A particle in a dodecomino

· · A · ·
· B C · ·
D E F G H
· I J K ·
· · L · ·

A to L are unit squares. Bound the lowest eigenvalue λ of the continuum −∇² in the lettered region, with ψ = 0 on its walls. Is the five-point finite-difference eigenvalue a bound here?

Bounds are rounded outwards (lower ones down, upper ones up). Gaps and percentages come from the printed bounds.

Enlarging the region lowers λ, so the enclosing 5×5 box gives λ ≥ π²(1/25 + 1/25) ≥ 0.7895. Rounding it into a disc of the same area 12 also lowers it (Faber–Krahn), so λ ≥ 2.4048²π/12 ≥ 1.514. Along a wall-to-wall chord of length ℓ, the kinetic energy is at least π²/ℓ² per unit probability. Summed over the axis-parallel chords through a point, 1/ℓ² is 1/25 + 1/25 = 2/25 in F; 1/25 + 1/9 = 34/225 in E and J; 1/9 + 1/9 = 2/9 in I; 1/25 + 1/4 = 29/100 in C and G; 1/9 + 1/4 = 13/36 in B and K; 1/25 + 1 = 26/25 in A, D, H and L. So λ ≥ 2π²/25 ≥ 0.7895.

The inscribed 2×3 rectangle BCEFIJ gives λ ≤ 13π²/36 ≤ 3.565. A better trial state mixes the normalized ground states of four rectangles, each extended by zero: u₁ on BCEFIJ (2×3, level 3.565), u₂ on EFGIJK (3×2, level 3.565), u₃ on ACFJL (1×5, level 10.27) and u₄ on DEFGH (5×1, level 10.27). Where they overlap, (∫uᵢuⱼ, ∫∇uᵢ·∇uⱼ) is (0.656, 1.44) for u₁u₂; (0.543, 1.56) for u₁u₃ and u₂u₄; (0.528, 0.788) for u₁u₄ and u₂u₃; (0.318, 0.252) for u₃u₄. These are rounded to the safe side, and ψ = 10u₁ + 10u₂ + u₃ + u₄ has ∫ψ² ≥ 376.676 and ∫|∇ψ|² ≤ 1115.964, so λ ≤ 2.963.

Hersch's method gives each shared edge its own number p, and adds p∫ψ² over that edge to the energy on one side and −p∫ψ² on the other, which changes nothing in total. Each square then separates into intervals with these Robin coefficients at their ends (∞ at walls), and λ is at least the lowest square's level. The table gives each interval's two coefficients and its ground state, with rounded constants and coordinates measured within the square, and adds up the exact levels, each rounded down.

square | x ends: ground state | y ends: ground state | level ≥
A | (∞, ∞): sin(πx) | (−2.79, ∞): sinh(2.77(1−y)) | 9.869 − 7.663 = 2.206
B | (∞, −0.33): sin(1.33x) | (−0.84, ∞): sin(0.682(1−y)) | 1.761 + 0.464 = 2.225
C | (0.33, ∞): sin(1.76(1−x)) | (−1.09, 2.79): sinh(0.934(1−y) + 0.35) | 3.085 − 0.873 = 2.212
D | (∞, −2.79): sinh(2.77x) | (∞, ∞): sin(πy) | −7.663 + 9.869 = 2.206
E | (2.79, −0.27): sin(0.965x + 0.33) | (0.6, 0.84): cos(1.13y − 0.49) | 0.931 + 1.273 = 2.204
F | (0.27, 1.09): cos(1.05x − 0.25) | (0.27, 1.09): cos(1.05y − 0.25) | 1.109 + 1.109 = 2.218
G | (−1.09, 2.79): sinh(0.934(1−x) + 0.35) | (0.33, ∞): sin(1.76(1−y)) | −0.873 + 3.085 = 2.212
H | (−2.79, ∞): sinh(2.77(1−x)) | (∞, ∞): sin(πy) | −7.663 + 9.869 = 2.206
I | (∞, −0.6): sin(1.05x) | (∞, −0.6): sin(1.05y) | 1.108 + 1.108 = 2.216
J | (0.6, 0.84): cos(1.13x − 0.49) | (2.79, −0.27): sin(0.965y + 0.33) | 1.273 + 0.931 = 2.204
K | (−0.84, ∞): sin(0.682(1−x)) | (∞, −0.33): sin(1.33y) | 0.464 + 1.761 = 2.225
L | (∞, ∞): sin(πx) | (∞, −2.79): sinh(2.77y) | 9.869 − 7.663 = 2.206

Hence λ ≥ 2.204, set by E and J. Subdividing tightens this. Each row below uses the optimal p on its grid for the lower bound, and Rayleigh–Ritz with piecewise biquadratic functions for the upper one. Graded parts grow as 1:3:5:… from both ends.

parts per side | numbers p | functions | lower | upper | gap/upper | time
1 | 14 | 29 | 2.213 | 2.472 | 10% | 6 ms
2 equal | 76 | 153 | 2.286 | 2.443 | 6.4% | 20 ms
4 equal | 344 | 689 | 2.352 | 2.429 | 3.2% | 40 ms
8 equal | 1456 | 2913 | 2.388 | 2.423 | 1.4% | 0.1 s
8 graded | 1456 | 2913 | 2.403 | 2.420 | 0.70% | 0.1 s
16 graded | 5984 | 11969 | 2.4143 | 2.4192 | 0.20% | 0.6 s

The certificate's 2.204 closes 76% of the gap between Faber–Krahn's 1.514 and the upper bound 2.4192.

On a box, the five-point Laplacian always underestimates λ. On this region it gives, in floating point:

spacing | inner points | eigenvalue | verdict
1/2 | 29 | 2.5689 | too high
1/3 | 79 | 2.5237 | too high
1/4 | 153 | 2.4962 | too high
1/6 | 373 | 2.4674 | too high
1/8 | 689 | 2.4532 | too high
1/12 | 1609 | 2.4397 | too high
1/16 | 2913 | 2.4334 | too high
1/24 | 6673 | 2.4276 | too high

So it is not a lower bound here.